NH₃⁹⁺ as a kite: a lower bound from the local energy of a combination of Slater functions

An electron moves around these fixed nuclei, with positions (x, y, z) in bohr:
  1: charge 7 at (0.002, 0, 0)
  2: charge 1 at (−0.358, 0, 0)
  3: charge 1 at (−0.238, 0.12, 0)
  4: charge 1 at (−0.238, −0.12, 0)
E is the ground-state energy. In atomic units, without the constant repulsion between the nuclei, H = −∇²/2 + V, where V is the sum over the nuclei of −(charge)/(distance from the nucleus). Write Δ for ∇².
A variational calculation with many Gaussians gives E ≈ −34.669 (computed). The task is to prove a lower bound without a basis set.

Terms that are alike share a coefficient, and are written as sums:
  Σ is over all the nuclei
  Σ_A is over nucleus 1
  Σ_B is over nucleus 2
  Σ_C is over nuclei 3 and 4
  Σ_K is over the pairs (2, 3) and (2, 4), 0.17 apart
  Σ_L is over the pairs (1, 3) and (1, 4), 0.27 apart
  Σ_M is over the pair (3, 4), 0.24 apart
  Σ_N is over the pair (1, 2), 0.36 apart
  Σ_T is over the triple (2, 3, 4)
Inside a sum, a, b and d are the electron's distances from the first, second and third nucleus. So |∇a| = 1 and Δa = 2/a, and c = ∇a·∇b is the cosine of the angle between the directions to the two nuclei. Also r² = x² + y² + z².

For a positive function P, which may have cusps but no kink across a surface, the local energy of φ = P is
  W = Hφ/φ = V − ΔP/(2P).
For any state ψ, integration by parts gives ⟨ψ|H − W|ψ⟩ = ∫|∇ψ − ψ∇φ/φ|²/2 ≥ 0, so E ≥ inf W (Barta's inequality). If P is a linear combination of fixed functions, W ≥ a given bound is one linear constraint on the coefficients for each point, so the best bound comes from linear programs, and needs no integrals. Only a few constraints are active. Adding a multiple of f to P changes W at the rate ((V − W)f − Δf/2)/P. The sum of these rates, weighted by the active constraints' Lagrange multipliers, is the rate at which the best bound starts to change, so it gives the coefficient's sign. The exception is an f that outgrows P far away, as a negative coefficient would then make P negative. Limits are for ε → 0⁺. Where W diverges, the constraint is that its leading coefficient is not negative, and the rates are those of that coefficient. The rates use the printed coefficients. Multipliers and optimized values are only computed. The multipliers add up to 1, apart from those where W diverges, and negligible ones are left out. “Proved” means that P > 0 and W ≥ the bound were verified for all configurations by interval arithmetic on boxes, with 1/r as a coordinate far away, and with each pole bounded through its coefficient. Proved bounds are rounded down, and the gaps and their percentages come from the bounds and E as printed.

Far away, W tends to −k²/2 if P falls off as exp(−kr), so the bound can only approach E if k ≤ √(−2E) ≈ 8.33. Start with equal orbitals on all the nuclei, P = Σ(exp(−7.8a)). At a nucleus, W has a pole with coefficient 7.8/P minus the charge. For one nucleus of each kind:
  nucleus 1: P ≈ 1.307, coefficient −1.032
  nucleus 2: P ≈ 1.593, coefficient 3.896
  nucleus 3: P ≈ 1.543, coefficient 4.055
A negative pole leaves W unbounded below, so this gives no bound.

Each new term comes from a scan of simple ones, with exponents and constants sized from the variational calculation. Every candidate in turn is added, with all the coefficients roughly optimized, and is set aside if that fails or makes them very large. One of the rest is picked by how close its bound comes to the computed E, with a penalty for a long formula. The other candidates shown are sampled afterwards, favouring those that gain, but leaving out any that beat it or nearly tie. Pairs of the candidates shown are tried too, though some may be skipped. A pair is kept only if it looks clearly better than those tried that include the term picked and have no tiny coefficient. The search also tries dropping a term that it added earlier. These tries are reported only when they are adopted.

Round 1. About 130 candidates are tried for a term βf, including these:
  f = Σ_N(exp(−3.9a − 3.9b)), Δf = Σ_N((−7.8/a − 7.8/b + 30.42(1 + c)) exp(−3.9a − 3.9b)).
  f = Σ_L((a − b) exp(−7.8a)), Δf = Σ_L((2/a − 15.6(a − b)/a − 2/b + 15.6(c − 1) + 60.84(a − b)) exp(−7.8a)).
  f = Σ_B(a² exp(−7.8a)), Δf = Σ_B((6 − 46.8a + 60.84a²) exp(−7.8a)). It outgrows P far away, so β ≥ 0.
  f = Σ_A(a² exp(−7.8a)), Δf = Σ_A((6 − 46.8a + 60.84a²) exp(−7.8a)). It outgrows P far away, so β ≥ 0.
  f = Σ_L(exp(−7.8a)/(0.5 + b)), Δf = Σ_L((−15.6/(a(0.5 + b)) + 60.84/(0.5 + b) − 2/(b(0.5 + b)²) + 15.6c/(0.5 + b)² + 2/(0.5 + b)³) exp(−7.8a)).
  f = Σ_N(exp(−3.9a − 3.9b)/(a + b)), Δf = Σ_N((−7.8/(a(a + b)) − 7.8/(b(a + b)) + 30.42(1 + c)/(a + b) − 2/(a(a + b)²) − 2/(b(a + b)²) + 15.6(1 + c)/(a + b)² + 4(1 + c)/(a + b)³) exp(−3.9a − 3.9b)).
With all the coefficients optimized again:
  f | best β | bound
  Σ_N(exp(−3.9a − 3.9b)) | −1.8 | −83
  Σ_L((a − b) exp(−7.8a)) | −0.96 | −67
  Σ_B(a² exp(−7.8a)) | no bound
  Σ_A(a² exp(−7.8a)) | no bound
  Σ_L(exp(−7.8a)/(0.5 + b)) | 2.5 | −40
  Σ_N(exp(−3.9a − 3.9b)/(a + b)) | no bound
Keep Σ_L(exp(−7.8a)/(0.5 + b)), so that P = Σ(exp(−7.8a)) + β Σ_L(exp(−7.8a)/(0.5 + b)).
With β = 2, E ≥ −39.9 is proved, which leaves a gap of 5.2 to the computed E.
At the optimum, the active constraint is:
  (1) (−0.1, 0, 0.25), 0.27 from nucleus 1: multiplier 1

Round 2. About 130 candidates are tried for a term γf, including these:
  f = Σ_N(exp(−10a − 10b)), Δf = Σ_N((−20/a − 20/b + 200 + 200c) exp(−10a − 10b)).
  f = Σ_N((a − b) exp(−7.8a)), Δf = Σ_N((2/a − 15.6(a − b)/a − 2/b + 15.6(c − 1) + 60.84(a − b)) exp(−7.8a)).
  f = Σ_M(exp(−3.9a − 3.9b)/(a + b)), Δf = Σ_M((−7.8/(a(a + b)) − 7.8/(b(a + b)) + 30.42(1 + c)/(a + b) − 2/(a(a + b)²) − 2/(b(a + b)²) + 15.6(1 + c)/(a + b)² + 4(1 + c)/(a + b)³) exp(−3.9a − 3.9b)).
  f = exp(−7.8√(0.1 + r²)), Δf = (60.84r²/(0.1 + r²) + 7.8r²/((0.1 + r²)√(0.1 + r²)) − 23.4/√(0.1 + r²)) exp(−7.8√(0.1 + r²)).
  f = Σ_K(ab exp(−10a − 10b)), Δf = Σ_K((2a/b + 2b/a − 20a(2 + c) − 20b(2 + c) + 2c + 200ab(1 + c)) exp(−10a − 10b)).
  f = Σ_L((a + b) exp(−3.9a − 3.9b)), Δf = Σ_L((2/a − 7.8(a + b)/a + 2/b − 7.8(a + b)/b − 15.6(1 + c) + 30.42(1 + c)(a + b)) exp(−3.9a − 3.9b)). It outgrows P far away, so on its own it needs γ ≥ 0.
  f = Σ_L(exp(−1.56a − 6.24b)), Δf = Σ_L((−3.12/a − 12.48/b + 2.4336(17 + 8c)) exp(−1.56a − 6.24b)).
With all the coefficients optimized again:
  f | rate at (1) | best γ | bound
  Σ_N(exp(−10a − 10b)) | −0.13 | −5.7 | −39.1
  Σ_N((a − b) exp(−7.8a)) | 0.47 | 0.58 | −39.6
  Σ_M(exp(−3.9a − 3.9b)/(a + b)) | −2.4 | −0.097 | −39.6
  exp(−7.8√(0.1 + r²)) | 0.65 | 6.6 | −38.3
  Σ_K(ab exp(−10a − 10b)) | −0.010 | −56 | −39.3
  Σ_L((a + b) exp(−3.9a − 3.9b)) | 2.1 | 6.6 | −38.6
  Σ_L(exp(−1.56a − 6.24b)) | 0.83 | 0.88 | −39.5
Some of their pairs, including the one that looked best, as γf + δg:
  f | g | best γ, δ | bound
  Σ_N(exp(−10a − 10b)) | exp(−7.8√(0.1 + r²)) | −4.8, 3.5 | −38.0
  exp(−7.8√(0.1 + r²)) | Σ_L((a + b) exp(−3.9a − 3.9b)) | 6.6, 1.4 | −38.2
  Σ_M(exp(−3.9a − 3.9b)/(a + b)) | Σ_K(ab exp(−10a − 10b)) | −0.044, −48 | −39.3
  Σ_N((a − b) exp(−7.8a)) | Σ_L((a + b) exp(−3.9a − 3.9b)) | −3.6, 6.7 | −37.3
Keep Σ_N((a − b) exp(−7.8a)) and Σ_L((a + b) exp(−3.9a − 3.9b)), so that P = Σ(exp(−7.8a)) + β Σ_L(exp(−7.8a)/(0.5 + b)) + γ Σ_N((a − b) exp(−7.8a)) + δ Σ_L((a + b) exp(−3.9a − 3.9b)).
With δ = 7, γ = −3.7 and β = 6, E ≥ −37.4 is proved, which leaves a gap of 2.7.
At the optimum, the active constraints are:
  (1) (−0.19, 0, 0.08), 0.15 from nuclei 3 and 4: multiplier 0.5
  (2) (0.12, 0, 0), 0.12 from nucleus 1: multiplier 0.5

Round 3. So far k = 7.8. Try other values in P = Σ(exp(−ka)) + β Σ_L(exp(−ka)/(0.5 + b)) + γ Σ_N((a − b) exp(−ka)) + δ Σ_L((a + b) exp(−0.5ka − 0.5kb)), optimizing the coefficients for each:
  k = 5.9: −52.396
  k = 6.6: −39.910
  k = 7.2: −37.292
  k = 7.8: −37.293
  k = 8.3: −37.816
Keep k = 7.2, so that P = Σ(exp(−7.2a)) + β Σ_L(exp(−7.2a)/(0.5 + b)) + γ Σ_N((a − b) exp(−7.2a)) + δ Σ_L((a + b) exp(−3.6a − 3.6b)).
With δ = 2, γ = −3.6 and β = 5, E ≥ −37.4 is proved, which leaves a gap of 2.7.
At the optimum, the active constraints are:
  (1) (−0.2, 0, 0.13), 0.18 from nuclei 3 and 4: multiplier 0.7
  (2) (0.06, 0, 0), 0.058 from nucleus 1: multiplier 0.3

Round 4. About 130 candidates are tried for a term ηf, including these:
  f = Σ_L(a exp(−7.2b)), Δf = Σ_L((2/a − 14.4a/b + 51.84a − 14.4c) exp(−7.2b)).
  f = exp(−15√(0.1 + r²)), Δf = (225r²/(0.1 + r²) + 15r²/((0.1 + r²)√(0.1 + r²)) − 45/√(0.1 + r²)) exp(−15√(0.1 + r²)).
  f = Σ_N(exp(−3.6a − 3.6b)), Δf = Σ_N((−7.2/a − 7.2/b + 25.92(1 + c)) exp(−3.6a − 3.6b)).
  f = x² exp(−7.2√(0.03 + r²))/(0.03 + r²), Δf = (2/(0.03 + r²) − 50.4x²/((0.03 + r²)√(0.03 + r²)) − 14x²/(0.03 + r²)² + 51.84r²x²/(0.03 + r²)² + 36r²x²/((0.03 + r²)²√(0.03 + r²)) + 8r²x²/(0.03 + r²)³) exp(−7.2√(0.03 + r²)).
With all the coefficients optimized again:
  f | rates at (1), (2) | weighted sum | best η | bound
  Σ_L(a exp(−7.2b)) | −0.16, −0.31 | −0.21 | −2.3 | −36.77
  exp(−15√(0.1 + r²)) | 0.00092, −0.021 | −0.0057 | −12 | −37.27
  Σ_N(exp(−3.6a − 3.6b)) | 0.82, −0.84 | 0.32 | 18 | −36.22
  x² exp(−7.2√(0.03 + r²))/(0.03 + r²) | 0.65, −0.14 | 0.41 | 0.84 | −37.02
Keep Σ_N(exp(−3.6a − 3.6b)), so that P = Σ(exp(−7.2a)) + β Σ_L(exp(−7.2a)/(0.5 + b)) + γ Σ_N((a − b) exp(−7.2a)) + δ Σ_L((a + b) exp(−3.6a − 3.6b)) + η Σ_N(exp(−3.6a − 3.6b)).
With η = 20, δ = 10, γ = −33 and β = 28, E ≥ −36.26 is proved, which leaves a gap of 1.6.
At the optimum, the active constraints are:
  (1) (−0.09, 0, 0.17), 0.19 from nucleus 1: multiplier 0.71
  (2) (0.08, 0, 0), 0.078 from nucleus 1: multiplier 0.25
  (3) (−0.28, 0.11, 0), 0.043 from nucleus 3: multiplier 0.04

Round 5. About 130 candidates are tried for a term ζf, including these:
  f = Σ_L(exp(−3.6a − 3.6b)/(a + b)), Δf = Σ_L((−7.2/(a(a + b)) − 7.2/(b(a + b)) + 25.92(1 + c)/(a + b) − 2/(a(a + b)²) − 2/(b(a + b)²) + 14.4(1 + c)/(a + b)² + 4(1 + c)/(a + b)³) exp(−3.6a − 3.6b)).
  f = Σ_N(exp(−5.76a − 1.44b)), Δf = Σ_N((−11.52/a − 2.88/b + 2.0736(17 + 8c)) exp(−5.76a − 1.44b)).
  f = Σ_B(exp(−15a)), Δf = Σ_B((225 − 30/a) exp(−15a)).
  f = Σ_B(a³ exp(−7.2a)), Δf = Σ_B((12a − 57.6a² + 51.84a³) exp(−7.2a)). It outgrows P far away, so ζ ≥ 0.
  f = Σ_M((a − b)² exp(−3.6a − 3.6b)), Δf = Σ_M((4(a − b)/a − 7.2(a − b)²/a − 4(a − b)/b − 7.2(a − b)²/b + 4(1 − c) + 25.92(1 + c)(a − b)²) exp(−3.6a − 3.6b)).
  f = Σ_C(a² exp(−15a)), Δf = Σ_C((6 − 90a + 225a²) exp(−15a)).
  f = Σ_N(ab exp(−7.5a − 7.5b)), Δf = Σ_N((2a/b + 2b/a − 15a(2 + c) − 15b(2 + c) + 2c + 112.5ab(1 + c)) exp(−7.5a − 7.5b)).
With all the coefficients optimized again:
  f | rates at (1), (2), (3) | weighted sum | best ζ | bound
  Σ_L(exp(−3.6a − 3.6b)/(a + b)) | −0.32, −1.0, 2.4 | −0.38 | −0.44 | −35.98
  Σ_N(exp(−5.76a − 1.44b)) | 0.043, −0.071, −0.066 | 0.010 | 26 | −35.79
  Σ_B(exp(−15a)) | −0.026, −0.0039, −0.18 | −0.027 | no gain (meaning under about 1% of what is left to gain)
  Σ_B(a³ exp(−7.2a)) | −0.00074, −0.0038, −0.0091 | −0.0018 | no gain
  Σ_M((a − b)² exp(−3.6a − 3.6b)) | −0.0056, −0.00085, 0.16 | 0.0022 | no gain
  Σ_C(a² exp(−15a)) | 0.00076, −0.0019, −0.040 | −0.0015 | −68 | −36.17
  Σ_N(ab exp(−7.5a − 7.5b)) | 0.0011, −0.00047, 0.0015 | 0.00072 | 360 | −36.05
Keep Σ_N(exp(−5.76a − 1.44b)), so that P = Σ(exp(−7.2a)) + β Σ_L(exp(−7.2a)/(0.5 + b)) + γ Σ_N((a − b) exp(−7.2a)) + δ Σ_L((a + b) exp(−3.6a − 3.6b)) + η Σ_N(exp(−3.6a − 3.6b)) + ζ Σ_N(exp(−5.76a − 1.44b)).
With ζ = 26, η = 7, δ = 0, γ = −25 and β = 9.4, E ≥ −35.82 is proved, which leaves a gap of 1.2.
At the optimum, the active constraints are:
  (1) (−0.09, 0, 0.16), 0.18 from nucleus 1: multiplier 0.45
  (2) (−0.18, 0.16, 0.09), 0.11 from nucleus 3: multiplier 0.34
  (3) (0.06, 0, 0), 0.058 from nucleus 1: multiplier 0.21

Round 6. The term Σ_L((a + b) exp(−3.6a − 3.6b)) now adds little, as the others alone can reach −35.79.
Drop it, so that P = Σ(exp(−7.2a)) + β Σ_L(exp(−7.2a)/(0.5 + b)) + γ Σ_N((a − b) exp(−7.2a)) + η Σ_N(exp(−3.6a − 3.6b)) + ζ Σ_N(exp(−5.76a − 1.44b)).
With ζ = 26, η = 7, γ = −25 and β = 9.4, E ≥ −35.82 is proved, which leaves a gap of 1.2.
At the optimum, the active constraints are:
  (1) (−0.09, 0, 0.16), 0.18 from nucleus 1: multiplier 0.45
  (2) (−0.18, 0.16, 0.09), 0.11 from nucleus 3: multiplier 0.34
  (3) (0.06, 0, 0), 0.058 from nucleus 1: multiplier 0.21

Round 7. About 130 candidates are tried for a term δf, including these:
  f = Σ_T(exp(−2.4a − 2.4b − 2.4d)).
  f = Σ_N(exp(−1.44a − 5.76b)), Δf = Σ_N((−2.88/a − 11.52/b + 2.0736(17 + 8c)) exp(−1.44a − 5.76b)).
  f = Σ_N(ab exp(−7.5a − 7.5b)).
  f = Σ_A(exp(−15a)), Δf = Σ_A((225 − 30/a) exp(−15a)).
  f = Σ_N(ab exp(−10a − 10b)), Δf = Σ_N((2a/b + 2b/a − 20a(2 + c) − 20b(2 + c) + 2c + 200ab(1 + c)) exp(−10a − 10b)).
With all the coefficients optimized again:
  f | rates at (1), (2), (3) | weighted sum | best δ | bound
  Σ_T(exp(−2.4a − 2.4b − 2.4d)) | −0.074, 0.18, −0.23 | −0.020 | −0.63 | −35.78
  Σ_N(exp(−1.44a − 5.76b)) | −0.041, 0.047, −0.20 | −0.044 | −3.6 | −35.62
  Σ_N(ab exp(−7.5a − 7.5b)) | 0.0018, 0.0031, −0.0022 | 0.0014 | 260 | −35.51
  Σ_A(exp(−15a)) | −0.185, −0.125, 0.659 | 0.013 | no gain
  Σ_N(ab exp(−10a − 10b)) | 0.00050, 0.00065, −0.00030 | 0.00038 | 300 | −35.72
Keep Σ_N(ab exp(−7.5a − 7.5b)), so that P = Σ(exp(−7.2a)) + β Σ_L(exp(−7.2a)/(0.5 + b)) + γ Σ_N((a − b) exp(−7.2a)) + η Σ_N(exp(−3.6a − 3.6b)) + ζ Σ_N(exp(−5.76a − 1.44b)) + δ Σ_N(ab exp(−7.5a − 7.5b)).
With δ = 260, ζ = 27, η = 4, γ = −26.1 and β = 9.9, E ≥ −35.53 is proved, which leaves a gap of 0.86.
At the optimum, the active constraints are:
  (1) (−0.07, 0, 0.16), 0.18 from nucleus 1: multiplier 0.77
  (2) (0.04, 0, 0), 0.038 from nucleus 1: multiplier 0.12
  (3) (−0.15, 0.22, 0), 0.13 from nucleus 3: multiplier 0.06
  (4) (−0.26, 0.07, 0), 0.055 from nucleus 3: multiplier 0.05
  (5) (ε − 0.358, 0, 0), on nucleus 2: the coefficient of 1/ε in W, multiplier 0.16

Round 8. About 130 candidates are tried for a term κf, including these:
  f = Σ_M(exp(−10a − 10b)), Δf = Σ_M((−20/a − 20/b + 200 + 200c) exp(−10a − 10b)).
  f = Σ_L((a² − b²) exp(−15a)), Δf = Σ_L((−90a + 30b²/a + 225a² − 225b² + 60bc) exp(−15a)).
  f = Σ_B(exp(−15a)).
  f = Σ_L(exp(−7.5a − 7.5b)), Δf = Σ_L((−15/a − 15/b + 112.5(1 + c)) exp(−7.5a − 7.5b)).
  f = Σ_A(a exp(−7.2a)), Δf = Σ_A((2/a − 28.8 + 51.84a) exp(−7.2a)). It outgrows P far away, so κ ≥ 0.
  f = Σ_C(a exp(−20a)), Δf = Σ_C((2/a − 80 + 400a) exp(−20a)).
  f = Σ_L(exp(−7.2a)/(0.2 + b)), Δf = Σ_L((−14.4/(a(0.2 + b)) + 51.84/(0.2 + b) − 2/(b(0.2 + b)²) + 14.4c/(0.2 + b)² + 2/(0.2 + b)³) exp(−7.2a)).
With all the coefficients optimized again:
  f | rates at (1), (2), (3), (4), (5) | weighted sum | best κ | bound
  Σ_M(exp(−10a − 10b)) | −0.032, −0.015, −0.076, 1.5, −0.0044 | 0.043 | no gain
  Σ_L((a² − b²) exp(−15a)) | 0.040, −0.52, 0.016, 0.0079, −0.00012 | −0.030 | −0.88 | −35.49
  Σ_B(exp(−15a)) | −0.036, −0.015, −0.076, −0.14, 1.8 | 0.25 | 0.34 | −35.48
  Σ_L(exp(−7.5a − 7.5b)) | −0.076, −0.17, 0.0043, 0.49, −0.0050 | −0.055 | −3.3 | −35.35
  Σ_A(a exp(−7.2a)) | 0.026, −0.36, 0.040, −0.028, −0.0036 | −0.023 | no gain
  Σ_C(a exp(−20a)) | −0.013, −0.0084, 0.036, 0.26, −0.0015 | 0.0039 | no gain
  Σ_L(exp(−7.2a)/(0.2 + b)) | −0.072, −0.36, −0.050, 0.80, −0.054 | −0.070 | −1.4 | −35.42
Keep Σ_L(exp(−7.5a − 7.5b)), so that P = Σ(exp(−7.2a)) + β Σ_L(exp(−7.2a)/(0.5 + b)) + γ Σ_N((a − b) exp(−7.2a)) + η Σ_N(exp(−3.6a − 3.6b)) + ζ Σ_N(exp(−5.76a − 1.44b)) + δ Σ_N(ab exp(−7.5a − 7.5b)) + κ Σ_L(exp(−7.5a − 7.5b)).
With κ = −3, δ = 260, ζ = 12, η = 4.3, γ = −15.7 and β = 10.3, E ≥ −35.36 is proved, which leaves a gap of 0.69.

In all, P = Σ(exp(−7.2a)) + 10.3 Σ_L(exp(−7.2a)/(0.5 + b)) − 15.7 Σ_N((a − b) exp(−7.2a)) + 4.3 Σ_N(exp(−3.6a − 3.6b)) + 12 Σ_N(exp(−5.76a − 1.44b)) + 260 Σ_N(ab exp(−7.5a − 7.5b)) − 3 Σ_L(exp(−7.5a − 7.5b))
gives E ≥ −35.36. The gap is 2.0% of the binding energy, −E.